A donor and its image at an impenetrable interface

Let r₁ and r₂ be the distances from z = −0.5 and z = 0.5 on the axis. An electron is kept to z > 0, with ψ = 0 on the boundary and H = −½∇² − 0.8/r₁ − 1/r₂ (its own image is neglected), in effective atomic units. Enclose E, the lowest level that is odd in y, in the continuum (y, z) plane.

Bounds are rounded outwards (lower ones down, upper ones up), as are the least and greatest ratios before they are added. Gaps come from the printed numbers.

Removing the wall and merging the charges gives E ≥ −18/25. Dropping the image and moving the wall up to the nucleus instead gives E ≤ −2/25.

With ξ, η = (r₁ ± r₂) and ψ = y f(ξ)g(η), 2r₁r₂(H − ε)ψ/ψ = α(ξ) + β(η), where
  αf = (1 − ξ²)f″ − 3ξf′ − (½εξ² + 1.8ξ)f,
  βg = (η² − 1)g″ + 3ηg′ + (½εη² − 0.2η)g.
For positive f and g that vanish at the wall, min α + min β ≥ 0 proves E ≥ ε, and max α + max β ≤ 0 proves E ≤ ε, since (H − ε)ψ/ψ then has one sign (Barta). Write ε = −p²/0.5. Put t = (ξ − 1)/(ξ + 1) in f and η = 1 − t in g, with derivatives in t from now on. The form f = e^(−pξ)(ξ + 1)^σ u(t), with σ = 0.9/p − 1.5, keeps α bounded. When a quotient's numerator and denominator are expanded in t^j(1 − t)^(n − j), it is a weighted mean of the ratios of their coefficients.

At p = 0.371:
  275282αu = −(275282t − 550564t² + 275282t³)u″ − (412923 − 449328.488t − 372113t²)u′ − (533544.144238 + 363423t)u,
  u = 2 + t,
  α = (−1480011.288476 − 811061.656238t + 8690t²)/[275282(2 + t)],
  with ratios −1480011.288476/550564 ≈ −2.6882, −3771084.23319/1376410 ≈ −2.7398, −2282382.944714/825846 ≈ −2.7637.
  βg = −(2t − t²)g″ − (3 − 3t)g′ − (0.337641 − 0.475282t + 0.137641t²)g, and a finite β needs g″(1) = 0,
  g = (1 − t)(38 − 2t + t²) = 38 − 40t + 3t² − t³,
  β = (107.169642 − 11.264002t + 8.481437t² + 0.750564t³ − 0.137641t⁴)/(38 − 2t + t²),
  with ratios 107.169642/38 ≈ 2.8203, 417.414566/150 ≈ 2.7828, 617.707283/223 ≈ 2.7700, 412.6/148 ≈ 2.7878, 105/37 ≈ 2.8378.
Since −2.764 + 2.769 > 0, E ≥ −0.27529.

At p = 0.367:
  269378αu = −(269378t − 538756t² + 269378t³)u″ − (404067 − 421136.904t − 378377t²)u′ − (536812.468558 + 372567t)u,
  u = 7 + 4t,
  α = (−5373955.279906 − 3070671.258232t + 23240t²)/[269378(7 + 4t)],
  with ratios −5373955.279906/1885646 ≈ −2.8499, −13818581.818044/4848804 ≈ −2.8499, −8421386.538138/2963158 ≈ −2.8420.
  βg = −(2t − t²)g″ − (3 − 3t)g′ − (0.334689 − 0.469378t + 0.134689t²)g,
  g = (1 − t)(35 − 2t + t²) = 35 − 37t + 3t² − t³,
  β = (99.285885 − 12.902392t + 9.01244t² + 0.738756t³ − 0.134689t⁴)/(35 − 2t + t²),
  with ratios 99.285885/35 ≈ 2.8367, 384.241148/138 ≈ 2.7844, 566.020574/205 ≈ 2.7611, 377.2/136 ≈ 2.7735, 96/34 ≈ 2.8235.
Since −2.842 + 2.837 < 0, E ≤ −0.26937.

Polynomials fitted to flatten α and β do better, and are checked exactly. Numerical solutions guide the fits and each ε. The ranges are taken at ε ≈ E, and gaps are relative to the free level's binding 2/9 for charge 1.
degree | range of α | range of β | lower | upper | relative gap | seconds
2 | 8.2e-5 | 0.34 | −0.282 | −0.260 | 0.099 | 0.1
3 | 4.1e-6 | 0.049 | −0.2731 | −0.2701 | 0.014 | 0.1
4 | 5.4e-7 | 0.014 | −0.27265 | −0.27182 | 0.0037 | 0.1
6 | 1.3e-8 | 5.4e-4 | −0.272270 | −0.272237 | 1.5e-4 | 0.09
8 | 6.3e-10 | 2.1e-5 | −0.2722547 | −0.2722533 | 6.3e-6 | 0.1
11 | 1.2e-11 | 1.5e-7 | −0.2722540347 | −0.2722540256 | 4.1e-8 | 0.2
α and β approach the separation constants −2.796 and 2.796 (uncertified).

Varying the nucleus's z:
nucleus's z | lower | upper
0.35 | −0.26710 | −0.26709
0.45 | −0.27043 | −0.27042
0.5 | −0.27226 | −0.27225
0.7 | −0.28044 | −0.28043